The best shape of cluster for the t–J model on the diamond chain at n = 5/6

Spin-½ electrons move on an infinite one-dimensional lattice with sites A, B and C in each cell, and the operators c are projected so that no site is doubly occupied. Each cell's bonds, with the far end's cell offset in brackets, are A–B, A–C, B–A(1), C–A(1). Coordination numbers are 4 for A, and 2 for B and C.

  H = Σ_bonds [−t T_ij + J(S_i·S_j − (1/4) n_i n_j)],

with T_ij = Σ_σ (c†_iσ c_jσ + h.c.), n_i = n_i↑ + n_i↓ and S_i the spin at i. Here t = 1 and J = 0.2. There are n = 5/6 electrons per site, or 5/2 per cell, and e is the ground-state energy per site.

Which of these clusters of five sites gives the highest lower bound on e? Sites are named by position, so B1 is site B of cell 1.
  (a) B0 A1 B1 A2 B2
  (b) A0 B0 A1 B1 A2
  (c) A0 B0 A1 B1 C1
  (d) B0 C0 A1 B1 C1
  (e) A0 B0 C0 A1 B1

Bounds are rounded outwards (lower ones down, upper ones up). Gaps come from the printed numbers.

Averaging a ground state over the lattice's symmetries keeps its energy and gives equivalent terms equal means. The equivalent sites are B ~ C. So if a cluster operator h has the same total coefficient, for each type of term, as one cell of H − μ Σ n_i, then 3e − 2.5μ = ⟨h⟩, which is at least the lowest level λ of h over all sectors of particle number and Sᶻ. Each bound has its own best μ, and a cluster's means refer to a mixture of the lowest states of h with the right density. A cell has four bonds, so with the sites numbered as listed, equal weights are:
cluster | bonds | shape | weight of a bond | of a site (A, B)
(a) | 12 23 34 45 | path | 1 | 1/2, 2/3
(b) | 12 23 34 45 | path | 1 | 1/3, 1
(c) | 12 23 34 35 | tree | 1 | 1/2, 2/3
(d) | 13 23 34 35 | star | 1 | 1, 1/2
(e) | 12 13 24 34 45 | 4-ring, one dangling site | 4/5 | 1/2, 2/3

Upper bounds come from trial states. Uncorrelated sites, filled at random, have energy −5/108. A Fermi sea with one fixed spin direction on each site (a net spin of 0.42 per site) gives e ≤ −0.4244. Matrix-product states of bond dimension 16, 40 and 100 give e ≤ −0.4745, −0.4762 and −0.4764. A gap is the distance from a lower bound to −0.4764, relative to the energy −5/108 + 0.4764 ≈ 0.4301 gained over the uncorrelated sites.

Each bound is at its best μ. N lists the particle numbers in one optimal mixture, with uncertified probabilities.
cluster | equal weights | optimized weights | gap | N | seconds
(a) | −0.6243 | −0.5963 | 28% | 4 (0.87), 5 (0.13) | <0.1
(b) | −0.6282 | −0.5973 | 28% | 4 (0.98), 5 (0.02) | <0.1
(c) | −0.6301 | −0.5700 | 22% | 4 (0.87), 5 (0.13) | 0.1
(d) | −0.5632 | −0.5632 | 20% | 4 (0.75), 5 (0.25) | <0.1
(e) | −0.5467 | −0.5186 | 9.8% | 4 (0.87), 5 (0.13) | 0.1

Cluster (e) is best either way. Here a cluster with more bonds always gives the better optimized bound. Reweighting helps (c) most, by 0.0601.

The weights of (b), at μ = 2.42, round to
  h = −1.81(T_12 + T_45)/2 − 2.19(T_23 + T_34)/2 + 0.15(S_1·S_2 + S_4·S_5)/2 + 0.65(S_2·S_3 + S_3·S_4)/2 + 0.1(n_1 n_2 + n_4 n_5)/2 − 0.3(n_2 n_3 + n_3 n_4)/2 − 1.41(n_1 + n_5)/2 − 1.01 n_3 − 4.84(n_2 + n_4)/2.
With 0, 1, 2, … electrons the lowest levels are about 0.00, −3.62, −6.52, −7.51, −7.842, −7.840. The proved minimum gives e ≥ [−7.8420 + 2.42 × 2.5]/3 ≥ −0.5974. A separate certificate, not shown, has less rounded coefficients, and its own minimum over all particle numbers gives −0.5973.

For (e), at μ = 1.93, h is the sum over rows of the coefficient times the average of the operators.
operators | equal share | mean at equal shares (uncertified) | optimized coefficient, rounded
T_ij, total −4:
  T_12, T_13 | 2/5 | 0.35 | −1.93
  T_24, T_34 | 2/5 | 0.42 | −1.89
  T_45 | 1/5 | 0.26 | −0.18
S_i·S_j, total 0.8:
  S_1·S_2, S_1·S_3 | 2/5 | −0.01 | 0.4
  S_2·S_4, S_3·S_4 | 2/5 | −0.03 | 0.38
  S_4·S_5 | 1/5 | −0.42 | 0.02
n_i n_j, total −0.2:
  n_1 n_2, n_1 n_3 | 2/5 | 0.63 | −0.29
  n_2 n_4, n_3 n_4 | 2/5 | 0.56 | −0.28
  n_4 n_5 | 1/5 | 0.66 | 0.37
n_i on A, total −1.93:
  n_1 | 1/2 | 0.80 | −0.73
  n_4 | 1/2 | 0.72 | −1.2
n_i on B and C, total −3.86:
  n_2, n_3 | 2/3 | 0.83 | −3.3
  n_5 | 1/3 | 0.94 | −0.56
The levels are about 0.00, −3.26, −5.56, −6.12, −6.381, −6.380. The proved minimum gives e ≥ [−6.3808 + 1.93 × 2.5]/3 = −0.5186. Equal weights let ⟨S_1·S_2⟩ exceed ⟨S_4·S_5⟩ by 0.41, and the optimum brings both to about −0.15.

The gap 0.0422 of (e) splits among the terms of H by the difference of their uncertified means:
term | coefficient per site | mean in the bound | in the best trial state | part of the gap
T_ij | −4/3 | 0.32748 | 0.29864 | 0.038
S_i·S_j | 4/15 | −0.14903 | −0.13509 | 0.004
n_i n_j | −1/15 | 0.63210 | 0.63342 | −0.00009

Two shapes can share H, each adding its own λ. Pairing (e) with (a), (b), (c) or (d) gains nothing at this precision.

Result: −0.5186 ≤ e ≤ −0.4764, a gap of 9.8%. The lower bound comes from cluster (e), as worked above. The best mean-field energy found, −0.4244, is too high by 0.0520 to 0.0942.

With J tripled, the optimized bounds become (a) −0.8517, (b) −0.8539, (c) −0.7815, (d) −0.7471 and (e) −0.7145, so the lead is unchanged.